Heat-bath dynamics of the paths of a 3-state Markov chain

A doubly infinite sequence of the letters a, b, c is a stationary Markov chain, whose transition matrix is [[3,1,1], [4,0,1], [0,3,2]]/5. At rate 1 each site is redrawn given all the others. Bound the generator's gap Δ in equilibrium.

All bounds are rounded outwards (lower ones down, upper ones up). The percentage width comes from the printed bounds, as does the percentage after “at least”, which is rounded down.

Minus the generator is H = Σhᵢ, with projectors hᵢ = 1 − (conditional average over site i). In each context, with a dot for that site, the odds of a:b:c are
9:4:0 in a·a
1:0:1 in a·b
3:1:2 in a·c
4:0:3 in b·b
2:0:1 in b·c
0:3:4 in c·c
Elsewhere its value is forced.
The moves connect all fillings of 4 or more sites, so only constants are invariant.

Path coupling gives Δ ≥ κ if a one-site difference between two copies always heals faster, by κ, than it spreads. The same update rule extends to forbidden configurations, so the copies may pass through those. The difference heals at rate 1, and spreads at the total variation by which it shifts a neighbour's law. When the site beyond is a, b, c, that is:
difference | left | right | worst total
a/b | 1/2, 3/7, 1 | 4/13, 1/14, 1/6 | 17/13
a/c | 1/3, 1/3, 4/7 | 9/13, 1/2, 1/2 | 115/91
b/c | 1/6, 2/21, 3/7 | 1, 4/7, 2/3 | 10/7
So κ = 1 − 10/7 = −3/7, which fails.

On 2 free sites (in parentheses) between fixed ones, the slowest blocks of H are
a(aa,ab,ba,cb)a: [[16,−8,−8,0], [−18,31,0,−13], [−18,0,18,0], [0,−13,0,13]]/26, characteristic polynomial x(x − 1)(338x² − 676x + 189), eigenvalues 0, (26 − √298)/26, 1, (26 + √298)/26
a(aa,ab,ac,ba,bc,cb,cc)c: [[441,−91,−182,−168,0,0,0], [−273,728,−182,0,0,−273,0], [−273,−91,637,0,−91,0,−182], [−378,0,0,560,−182,0,0], [0,0,−273,−364,819,0,−182], [0,−273,0,0,0,585,−312], [0,0,−273,0,−91,−234,598]]/546, eigenvalues 0, 0.493, 0.930, 1.07, 1.51, …
b(aa,ab,cb)a: [[28,−28,0], [−63,102,−39], [0,−52,52]]/91, characteristic polynomial x(91x² − 182x + 64), eigenvalues 0, (91 − 3√273)/91, (91 + 3√273)/91
c(ba,bc,cc)b: [[3,−3,0], [−4,8,−4], [0,−3,3]]/7, eigenvalues 0, 3/7, 11/7
c(ba,bc,cb,cc)c: [[7,−7,0,0], [−14,26,0,−12], [0,0,12,−12], [0,−9,−9,18]]/21, characteristic polynomial x(x − 1)(147x² − 294x + 64), eigenvalues 0, (21 − √249)/21, 1, (21 + √249)/21

A short certificate, checked exactly, is M = 0.15{h₁,h₂} + 0.29{h₂,h₃} + 0.35{h₃,h₄} + 0.21{h₄,h₅} + 0.3{h₁,h₃} + 0.35{h₂,h₄} + 0.35{h₃,h₅} + 0.5{h₁,h₄} + 0.5{h₂,h₅} + {h₁,h₅} + ΣᵢΣ_P aᵢ(P) Pᵢ ≥ 0, where h = ΣP, with one projector P for each context:
context | a₁, a₂, a₃, a₄, a₅ | 1 − Σa
a·a | 0.02, 0.15, 0.3, 0.3, 0.15 | 0.08
a·b | 0.08, 0.2, 0.33, 0.25, 0.06 | 0.08
a·c | 0.07, 0.2, 0.25, 0.25, 0.15 | 0.08
b·b | 0.07, 0.25, 0.35, 0.2, 0.05 | 0.08
b·c | 0.05, 0.25, 0.3, 0.25, 0.07 | 0.08
c·c | 0.1, 0.3, 0.3, 0.2, 0.02 | 0.08
The anticommutators have total weight 1 at each distance up to 4, as in H², and farther terms commute and have products ≥ 0. So the translates of M add up to at most H² − 0.08H, and Δ ≥ 0.08.

The transfer matrix on a, b, c is [[3,1,1], [4,0,1], [0,3,2]]/5. From (5x + 1)(5x − 1)(x − 1) = 0 its top eigenvalue is 1, with left vector (2, 1, 1) and right (1, 1, 1). So P(aa) = 3/10, P(ab) = 1/10, P(ac) = 1/10, P(ba) = 1/5, P(bc) = 1/20, P(cb) = 3/20, P(cc) = 1/10.

Upper bounds. A test function Σₓe^(ikx)uₓ gives Δ ≤ f/S, its Dirichlet form over its variance, per site. Below, [w] is 1 where the string w occurs and 0 elsewhere. For u = [b] at k = π, f sums probability × rate × |change|² over one direction of each move that contributes: a(b→a)a 2/25 × 9/13 × 1; a(b→a)c 1/50 × 1/2 × 1; a(c→b)c 1/25 × 1/6 × 1; c(c→b)c 1/25 × 3/7 × 1. S is the Fourier sum of the covariances at all distances. The best few distinct bounds from each length of string, with k the best multiple of π/2 or π/3 for each u:
u | mean | covariance at distance 0, 1, … | k | S | f | Δ ≤
[b] | 1/4 | 3/16, −1/16, 3/400 | π | 1/3 | 487/5460 | 0.268
[c] | 1/4 | 3/16, 3/80, 3/400 | 0 | 9/32 | 73/700 | 0.371
[a] − [c] | 1/4 | 11/16, 19/80, 11/400 | 0 | 119/96 | 3741/9100 | 0.332
[b] − [c] | 0 | 1/2, −1/10, 1/50 | π | 3/4 | 1097/4550 | 0.322
[ba] | 1/5 | 4/25, −1/25, −1/125 | π | 17/75 | 586/6825 | 0.379
[cb] | 3/20 | 51/400, −9/400, −9/2000 | π | 33/200 | 9/140 | 30/77
[baa] | 3/25 | 66/625, −9/625, −9/625 | π | 69/625 | 33/625 | 11/23
[cba] | 3/25 | 66/625, −9/625, −9/625 | π | 69/625 | 173/4375 | 173/483
Optimizing u on 2, 3, 4, 5, 6 sites (4, 9, 20, 45, 101 parameters, 0.08 s) gives Δ ≤ 0.174, 0.1371, 0.1324, 0.13189, 0.13185 at k = π.

Lower bounds. Let εₘ be the least nonzero level of m consecutive terms with the worst fixed boundary. Terms more than 1 apart commute, so their products are ≥ 0, and ‖h‖ ≤ 1. Squaring the block and adding its translates, as Knabe did, then gives Δ ≥ (mεₘ − 1)/(m − 1), which no length below makes positive. More flexibly, a semidefinite program makes Σᵢⱼhᵢhⱼ/(m − |i − j|) − γΣhᵢ/m + Y⊗1 − 1⊗Y ≥ 0 on the block, where Y acts on the excited states of m − 1 terms, within each class of strings that they connect. Over all translates Y cancels and only distant products are missing, so H² ≥ γH and Δ ≥ γ.
m | largest matrix | εₘ ≥ | that boundary | unknowns in Y | γ | seconds
2 | 7 | 0.2485 | c…c | 8 | fails (≈ −0.24) | 0.02
3 | 16 | 0.1008 | c…c | 62 | 0.0411 | 0.06
4 | 36 | 0.0307 | c…a | 366 | 0.0977 | 0.2
5 | 81 | 0.0412 | c…a | 1983 | 0.13119 | 3
6 | 182 | 0.0446 | c…a | – | not run | 0.06
7 | 409 | 0.0453 | c…a | – | not run | 0.3

What mattered at m = 5. Each version of that inequality is limited by a worst block state (uncertified), whose products at distance 0, 1, … add up to about the best γ, in units of its energy. With Y = 0 it has 17, 40, 31, 11, 1% of its energy on successive terms, whereas Y forces equal shares.
version | % of its energy in the leading contexts | products by distance | γ
Y = 0 | c·c: 47, b·c: 26, a·b: 12, b·b: 8, the rest: 7 | 1.000, −1.216, 0.023, 0.005, 0.001 | none
no products beyond distance 1 | a·a: 39, a·b: 24, c·c: 14, b·c: 12, the rest: 11 | 1.0000, −0.9487 | 0.0512
full | a·a: 37, a·b: 25, c·c: 13, b·c: 13, the rest: 12 | 1.000, −0.927, 0.043, 0.013, 0.002 | 0.13119

So 0.13119 ≤ Δ ≤ 0.13185, a width of 0.50% of the upper bound. The level ε₇ ≤ 0.0454, with 17, 39, 31, 11, 2, <1, ≈0% of its energy on successive terms, lies at least 65% below Δ: the ends put it inside the bulk gap.